The order of the levels of a Woods–Saxon model of the neutrons in ²⁵²Cf

In the continuum in three dimensions, H = −21∇² + V(r), in MeV and fm, with V(r) = −44/(1 + e^(1.5(r − 8))). The spin–orbit term −0.7(ℓ·s)V′/r is added. The parameters are round model values. A level's label starts with its number of radial nodes plus one. In what order do the bound levels come, as 154 spin-½ particles fill them, and how short a proof does each step have?

Bounds are rounded outwards (lower ones down, upper ones up), and each staircase's heights away from the curve that it bounds, sometimes with an extra margin. Gaps between levels come from the printed numbers.

At a fixed energy ε, the reduced radial function obeys w″ = Qw, with Q = ℓ(ℓ + 1)/r² + (U − ε)/21 and U the whole potential. By Sturm's theorem its zeros count the sector's levels below ε, and raising Q can only remove zeros. So a staircase above Q can prove that one level is below ε, and a staircase below Q that the next is above. The table lists consecutive levels from a validated integration, leaving out the deepest, with the running number of states. It then gives the gap to the next level, between the middles of their intervals and relative to the lower one's binding energy, a separating ε, and the fewest steps found for the two staircases, with at most 60 each and round radii.

level | E between | states | gap | ε | steps
1i13/2 | −11.395 and −11.394 | 114 | 4.0% | – | none found
2f5/2 | −10.937 and −10.936 | 120 | 1.9% | – | none found
3p3/2 | −10.731 and −10.730 | 124 | 7.5% | – | none found
3p1/2 | −9.928 and −9.927 | 126 | 31% | −8 | 24 + 18
1i11/2 | −6.821 and −6.820 | 138 | 4.0% | – | none found
2g9/2 | −6.545 and −6.544 | 148 | 22% | – | none found
1j15/2 | −5.102 and −5.101 | 164 | 16% | – | none found
3d5/2 | −4.289 and −4.288 | 170 | 11% | – | none found
2g7/2 | −3.799 and −3.798 | 178 | 12% | – | none found
4s1/2 | −3.342 and −3.341 | 180 | – | – | –
In this model the 154 particles leave ten places free in 1j15/2.

On a step of height ±k², let a be k times its length. Then y = w′/w becomes k(y + k tanh a)/(k + y tanh a) for +k², and k(y − k tan a)/(k + y tan a) for −k². w starts at zero, and the last step adds a zero if it's entered with y < −k. A wall is an infinitely high step, which starts w at zero or ends the count. Each row gives the radius where a step ends, its height (proved in interval arithmetic), a, the new y and the zeros so far. The proof itself uses unrounded a and y.

For 3p1/2 < −8, ℓ = 1 and ℓ·s = −1, and a staircase above Q must give at least three zeros:
r | height | a | y | zeros
0.295 | wall | – | ∞ | 0
0.54 | 21.27 | 1.130 | 5.687 | 0
0.76 | 5.15 | 0.4993 | 3.123 | 0
0.95 | 1.75 | 0.2513 | 2.181 | 0
1.15 | 0.51 | 0.1428 | 1.592 | 0
1.35 | −0.2 | 0.08944 | 1.177 | 0
1.55 | −0.61 | 0.1562 | 0.8515 | 0
1.75 | −0.88 | 0.1876 | 0.5744 | 0
2 | −1.06 | 0.2574 | 0.2646 | 0
2.2 | −1.21 | 0.2200 | 0.01764 | 0
2.5 | −1.3 | 0.3421 | −0.3862 | 0
3.8 | −1.39 | 1.533 | 4.124 | 1
5.7 | −1.57 | 2.381 | −2.492 | 1
6.8 | −1.33 | 1.269 | 1.044 | 2
7.1 | −1.19 | 0.3273 | 0.5085 | 2
7.4 | −1.01 | 0.3015 | 0.1693 | 2
7.6 | −0.87 | 0.1865 | −0.006504 | 2
7.8 | −0.72 | 0.1697 | −0.1521 | 2
8.1 | −0.49 | 0.2100 | −0.3159 | 2
8.4 | −0.27 | 0.1559 | −0.4396 | 2
8.8 | −0.03 | 0.06928 | −0.5482 | 2
9.3 | 0.17 | 0.2062 | −0.6363 | 2
16.5 | 0.4 | 4.554 | 0.6801 | 3
∞ | 0.39 | – | k ≈ 0.6245 | 3

For 1i11/2 > −8, ℓ = 6 and ℓ·s = −7/2, and a staircase below Q must give no zeros:
r | height | a | y | zeros
3.6 | 1.532 | 4.456 | 1.238 | 0
4.1 | 0.795 | 0.4458 | 1.019 | 0
4.5 | 0.379 | 0.2463 | 0.8343 | 0
4.8 | 0.138 | 0.1114 | 0.7008 | 0
5.1 | −0.054 | 0.06971 | 0.5655 | 0
5.3 | −0.159 | 0.07975 | 0.4793 | 0
5.6 | −0.284 | 0.1599 | 0.3436 | 0
5.9 | −0.371 | 0.1827 | 0.2092 | 0
6.8 | −0.424 | 0.5860 | −0.1838 | 0
7.1 | −0.371 | 0.1827 | −0.3139 | 0
7.3 | −0.273 | 0.1045 | −0.3935 | 0
7.5 | −0.181 | 0.08509 | −0.4666 | 0
7.7 | −0.072 | 0.05367 | −0.5306 | 0
8 | 0.047 | 0.06504 | −0.6141 | 0
8.3 | 0.23 | 0.1439 | −0.6678 | 0
8.8 | 0.395 | 0.3142 | −0.7042 | 0
14 | 0.593 | 4.004 | 0.7587 | 0
∞ | 0.38 | – | k ≈ 0.6164 | 0